12 to 22 fermions held together by springs and a Gaussian core in one dimension

N identical fermions move in the one-dimensional continuum at zero total momentum, with H = Σpᵢ²/2m + Σv(rᵢⱼ) over all pairs and v(r) = r² + 2 exp(−(r/0.5)²). Units are ħ = m = 1. They have four spin states. Bound the bottom E of the spectrum when these hold 3 + 3 + 3 + 3, 4 + 4 + 4 + 4, 5 + 5 + 5 + 4 or 6 + 6 + 5 + 5 particles.

Bounds are rounded outwards (lower ones down, upper ones up), with each boson energy in the summary rounded up. Gaps come from the printed numbers.

Pairs. At zero total momentum H is the sum over pairs of ap² + v with a = 2/N (Hall–Post), so an even pair is above that operator's lowest even level, and an odd pair above its lowest odd one. Even pairs outnumber odd ones by at most Σ(column − row) over the Young diagram whose columns are the spin populations.
Stars. H is also half the sum, over each choice of a central particle, of the others moving independently around it in ap² + v with a = 1/(N − 1) (Lévy-Leblond). They must fill its levels by Pauli's rule. Let Fₙ be the sum of the lowest n, and F′ₙ the same for particles that must vanish at the centre, which see each odd level twice. A spin state with n particles then contributes [(N − n)Fₙ + nF′ₙ₋₁]/2.
Upper bounds come from determinants of oscillator orbitals, the lowest being exp(−r²/2s). With Q quanta, their internal kinetic energy is (Q + (1/2)(N − 1))/2s, and their potential energy is a sum of Talmi integrals Iₖ, the means of v in the densities r²ᵏ exp(−r²/2s). As v is convex in r², any tangent α + λr² lies below it, and that solvable problem bounds E from the same side (envelope theory).

N = 3 + 3 + 3 + 3. At a = 1/6 the even and odd levels are at least 1.365 and 1.599. The diagram gives 6, so at least 30 of the 66 pairs are odd, and E ≥ 36 × 1.365 + 30 × 1.599 ≥ 97.1. At a = 1/11 the lowest states are at or above 1.268, 1.360, 2.148 and 2.508, so E ≥ 18 F₃ + 6 F′₂ = 18 × 4.776 + 6 × 2.720 ≥ 102.2. The determinant has Q = 12 and ⟨H⟩ = 8.75/s + (963/32)I₀ + (171/8)I₁ + (45/16)I₂ + (15/8)I₃ + (315/32)I₄. At s = 0.259, I₀, I₁, … ≈ 1.400, 1.148, 1.416, 1.852, 2.344, so ⟨H⟩ ≈ 33.8 + 97.2 and E ≤ 131.0. The tangent at r = 0.891 has α ≈ 0.3488 and λ ≈ 0.6658, so E ≥ 66α + 17.5√(24λ) ≥ 92.9.

N = 4 + 4 + 4 + 4. At a = 1/8 the even and odd levels are at least 1.318 and 1.474. The diagram gives 0, so at least 60 of the 120 pairs are odd, and E ≥ 60 × 1.318 + 60 × 1.474 ≥ 167.5. At a = 1/15 the lowest states are at or above 1.219, 1.269, 1.986, 2.241 and 2.772, so E ≥ 24 F₄ + 8 F′₃ = 24 × 6.715 + 8 × 4.779 ≥ 199.3. The determinant has Q = 24 and ⟨H⟩ = 15.75/s + ⟨V⟩. At s = 0.217, ⟨H⟩ ≈ 72.58 + 183.94 and E ≤ 256.6. The tangent at r = 0.928 has α ≈ 0.2837 and λ ≈ 0.7447, so E ≥ 120α + 31.5√(32λ) ≥ 187.8.

N = 5 + 5 + 5 + 4. At a = 2/19 the even and odd levels are at least 1.291 and 1.409. The diagram gives −9, so at least 90 of the 171 pairs are odd, and E ≥ 81 × 1.291 + 90 × 1.409 ≥ 231.3. At a = 1/18 the lowest states are at or above 1.190, 1.224, 1.905, 2.105, 2.598 and 2.974, so E ≥ 21 F₅ + 7.5 F′₄ + 7.5 F₄ + 2 F′₃ = 21 × 9.022 + 7.5 × 6.658 + 7.5 × 6.424 + 2 × 4.553 ≥ 296.6. The determinant has Q = 36 and ⟨H⟩ = 22.5/s + ⟨V⟩. At s = 0.195, ⟨H⟩ ≈ 115.385 + 270.117 and E ≤ 385.6. The tangent at r = 0.956 has α ≈ 0.2406 and λ ≈ 0.7933, so E ≥ 171α + 45√(38λ) ≥ 288.2.

N = 6 + 6 + 5 + 5. At a = 1/11 the even and odd levels are at least 1.268 and 1.360. The diagram gives −19, so at least 125 of the 231 pairs are odd, and E ≥ 106 × 1.268 + 125 × 1.360 ≥ 304.4. At a = 1/21 the lowest states are at or above 1.166, 1.190, 1.842, 2.001, 2.466, 2.799 and 3.216, so E ≥ 16 F₆ + 6 F′₅ + 17 F₅ + 5 F′₄ = 16 × 11.464 + 6 × 9.181 + 17 × 8.665 + 5 × 6.382 ≥ 417.7. The determinant has Q = 50 and ⟨H⟩ = 30.25/s + ⟨V⟩. At s = 0.178, ⟨H⟩ ≈ 169.94 + 373.91 and E ≤ 543.9. The tangent at r = 0.978 has α ≈ 0.2104 and λ ≈ 0.8256, so E ≥ 231α + 60.5√(44λ) ≥ 413.2.

Summary. The first bound puts every pair in the even level. The gap is between the best lower bound and the upper one, relative to the trial state's kinetic energy.
N | no Pauli rule | parity | stars | envelope | upper bound | gap
3 + 3 + 3 + 3 | 90.0 | 97.1 | 102.2 | 92.9 | 131.0 | 85% (stars)
4 + 4 + 4 + 4 | 158.1 | 167.5 | 199.3 | 187.8 | 256.6 | 79% (stars)
5 + 5 + 5 + 4 | 220.7 | 231.3 | 296.6 | 288.2 | 385.6 | 77% (stars)
6 + 6 + 5 + 5 | 292.9 | 304.4 | 417.7 | 413.2 | 543.9 | 74% (stars)
Subtracting the energy of a Gaussian state of as many bosons proves that antisymmetry costs at least 102.2 − 97.4 = 4.8 for N = 12, 199.3 − 174.3 = 25.0 for N = 16, 296.6 − 246.4 = 50.2 for N = 19 and 417.7 − 330.8 = 86.9 for N = 22.